Energy bounds for the spin-½ transverse-field Ising chain with bonds from the substitution A → AB, B → AAA

An infinite chain has spins Sₙ of length ½ (ħ = 1). A bond of type A adds −SˣₙSˣₙ₊₁ to H, and one of type B adds −0.5 SˣₙSˣₙ₊₁. Each site adds −0.25 Sᶻₙ. The letters are those of the infinite word that A → AB, B → AAA generates. Bound the ground-state energy per site, e.

Bounds are rounded outwards (lower ones down, upper ones up). Gaps come from the printed bounds.

The word begins ABAAAABABABABAAAABAAAABA. The letter counts transform by [[1, 3], [1, 0]], with leading eigenvalue (1 + √13)/2, so A and B have frequencies (5 − √13)/2 and (−3 + √13)/2. Counting longer words in the substituted ones gives theirs likewise. Share each term equally among the windows of three spins that hold it. H is the sum of the windows' operators, so e is at least the mean of their lowest levels.

bonds | frequency | operator | lowest level
AA | 4 − √13 | −0.5 Sˣ₁Sˣ₂ − 0.5 Sˣ₂Sˣ₃ − (1/12) Sᶻ₁ − (1/12) Sᶻ₂ − (1/12) Sᶻ₃ | −0.2715
AB | (−3 + √13)/2 | −0.5 Sˣ₁Sˣ₂ − 0.25 Sˣ₂Sˣ₃ − (1/12) Sᶻ₁ − (1/12) Sᶻ₂ − (1/12) Sᶻ₃ | −0.2192
BA | (−3 + √13)/2 | −0.25 Sˣ₁Sˣ₂ − 0.5 Sˣ₂Sˣ₃ − (1/12) Sᶻ₁ − (1/12) Sᶻ₂ − (1/12) Sᶻ₃ | −0.2192

So e ≥ −0.2399.

On four spins equal shares give −0.2369. Shares may depend on the word, if they still add up along the chain. These optimized and rounded ones do better:

bonds | frequency | operator | lowest level
AAA | (8 − 2√13)/3 | −0.26 Sˣ₁Sˣ₂ − 0.48 Sˣ₂Sˣ₃ − 0.26 Sˣ₃Sˣ₄ − 0.04 Sᶻ₁ − 0.08 Sᶻ₂ − 0.1 Sᶻ₃ − 0.03 Sᶻ₄ | −0.2673
AAB | (4 − √13)/3 | −0.26 Sˣ₁Sˣ₂ − 0.74 Sˣ₂Sˣ₃ − 0.24 Sˣ₃Sˣ₄ − 0.04 Sᶻ₁ − 0.12 Sᶻ₂ − 0.18 Sᶻ₃ − 0.03 Sᶻ₄ | −0.3418
ABA | (−3 + √13)/2 | −0.02 Sˣ₂Sˣ₃ − 0.01 Sᶻ₄ | −0.01
BAA | (4 − √13)/3 | −0.24 Sˣ₁Sˣ₂ − 0.74 Sˣ₂Sˣ₃ − 0.26 Sˣ₃Sˣ₄ − 0.04 Sᶻ₁ − 0.18 Sᶻ₂ − 0.12 Sᶻ₃ − 0.03 Sᶻ₄ | −0.3420
BAB | (−17 + 5√13)/6 | −0.24 Sˣ₁Sˣ₂ − Sˣ₂Sˣ₃ − 0.24 Sˣ₃Sˣ₄ − 0.04 Sᶻ₁ − 0.22 Sᶻ₂ − 0.2 Sᶻ₃ − 0.03 Sᶻ₄ | −0.4175

So e ≥ −0.2348.

From above, cut the chain into blocks in symmetrized ground states, so that cut bonds average to zero. For example, open blocks have ground energies −0.354 for A, −0.280 for B, −0.857 for AAA, −0.766 for AAB, −0.757 for ABA and −0.679 for BAB. Optimized cuts give e ≤ −0.171 for blocks of up to 2 spins, −0.196 for 4, −0.213 for 6, −0.214 for 8, −0.220 for 10, −0.2221 for 12 and −0.2234 for 14. With up to six, the main blocks are AAAA (66% of the spins) and ABABA (34%). After 8 substitutions A and B become blocks of 725 and 942 spins that tile the chain with the frequencies of A and B. On them, matrix-product states of bond dimension 16 have energies of at most −167.90 and −217.31, so the mean energy over the mean length gives e ≤ −0.23126.

In the optimized lower bounds below, each window may pass to the next any operator on their common spins, which can beat the shares printed above. A gap is the distance to −0.23126, as a fraction of |e| ≈ 0.23126.

spins | words | equal shares | gap | optimized | gap | time
3 | 3 | −0.2399 | 3.7% | −0.2364 | 2.2% | 0.1 s
4 | 5 | −0.2369 | 2.4% | −0.2334 | 0.93% | 0.2 s
5 | 7 | −0.2355 | 1.8% | −0.23227 | 0.44% | 0.5 s
6 | 9 | −0.2347 | 1.5% | −0.23183 | 0.25% | 3 s

Hence −0.23183 ≤ e ≤ −0.23126. The lower bound comes from the optimized windows of six spins in this table, by a separate certificate that is not printed.